Local energies for the Bose–Hubbard model on a ring of eight sites

The bonds ⟨ij⟩ are 1–2, 1–8, 2–3, 3–4, 4–5, 5–6, 6–7, 7–8. N bosons have H = −Σ t(bᵢ†bⱼ + bⱼ†bᵢ) + Σ U nᵢ(nᵢ − 1)/2. Enclose the lowest eigenvalue E₀ for
  (a) N = 2; t = 3; U = −1
  (b) N = 2; t = 1; U = 12

Bounds are rounded outwards (lower ones down, upper ones up). Percentages come from the rounded numbers as printed.

(a) Use the symmetric wavefunction ψ of the N positions, labelled by the sites' occupations. A hop from a site with n bosons then carries a factor n. No off-diagonal element is positive, so by Perron–Frobenius some ground state is nonnegative and has every symmetry. Up to the site permutations (1 2 3 4 5 6 7 8) and (1 3)(4 8)(5 7), the amplitudes (with their weights) are ψ₁ on 20000000 (8), ψ₂ on 11000000 (16), ψ₃ on 10100000 (16), ψ₄ on 10010000 (16), ψ₅ on 10001000 (8). The weight w counts the configurations that share an amplitude, times N!/Π nᵢ!. H is symmetric for the squared norm Σ wψ², and ⟨H⟩ = Σ wψ(Hψ)/Σ wψ². On the amplitudes, H acts as
  (Hψ)₁ = −ψ₁ − 12ψ₂
  (Hψ)₂ = −6ψ₁ − 6ψ₃
  (Hψ)₃ = −6ψ₂ − 6ψ₄
  (Hψ)₄ = −6ψ₃ − 6ψ₅
  (Hψ)₅ = −12ψ₄
The row sums are −13, −12, −12, −12, −12, so E₀ ≥ −13 (Gershgorin).

For any positive ψ, the lowest level is a weighted average of the entry-by-entry ratios Hψ/ψ, as the overlap of ψ with that nonnegative ground state shows. So the least ratio is a lower bound (Barta), while ⟨H⟩ is an upper bound. ψ = (18, 17, 17, 17, 17) gives Hψ = (−222, −210, −204, −204, −204), with ratios of about −12.33, −12.35, −12, −12, −12. The least gives E₀ ≥ −210/17 ≥ −12.3530, and ⟨H⟩ = (−31968 − 57120 − 55488 − 55488 − 27744)/(2592 + 4624 + 4624 + 4624 + 2312) ≤ −12.1329.

ψ = (90, 83, 78, 75, 74) gives Hψ = (−1086, −1008, −948, −912, −900), with ratios of about −12.07, −12.14, −12.15, −12.16, −12.16. The least gives E₀ ≥ −450/37 ≥ −12.1622, and ⟨H⟩ = (−781920 − 1338624 − 1183104 − 1094400 − 532800)/(64800 + 110224 + 97344 + 90000 + 43808) ≤ −12.1396.

Hence −12.1622 ≤ E₀ ≤ −12.1396, a gap of 0.20% of the trial energy's depth below the best unsymmetrized configuration (at −1). Numerically (uncertified) E₀ ≈ −12.1399, so the lower bound has 99% of the slack.

(b) Now
  (Hψ)₁ = 12ψ₁ − 4ψ₂
  (Hψ)₂ = −2ψ₁ − 2ψ₃
  (Hψ)₃ = −2ψ₂ − 2ψ₄
  (Hψ)₄ = −2ψ₃ − 2ψ₅
  (Hψ)₅ = −4ψ₄
The row sums are 8, −4, −4, −4, −4, so E₀ ≥ −4.

ψ = (3, 9, 14, 17, 18) gives Hψ = (0, −34, −52, −64, −68), with ratios of about 0, −3.78, −3.71, −3.76, −3.78. The least gives E₀ ≥ −34/9 ≥ −3.7778, and ⟨H⟩ = (−4896 − 11648 − 17408 − 9792)/(72 + 1296 + 3136 + 4624 + 2592) = −5468/1465 ≤ −3.7324.

ψ = (10, 39, 63, 79, 85) gives Hψ = (−36, −146, −236, −296, −316), with ratios of about −3.6, −3.74, −3.75, −3.75, −3.72. The least gives E₀ ≥ −296/79 ≥ −3.7469, and ⟨H⟩ = (−2880 − 91104 − 237888 − 374144 − 214880)/(800 + 24336 + 63504 + 99856 + 57800) ≤ −3.7389.

Hence −3.7469 ≤ E₀ ≤ −3.7389, a gap of 0.21% of the trial energy's depth below the best unsymmetrized configuration (at 0). Numerically E₀ ≈ −3.73902, so the lower bound has 99% of the slack.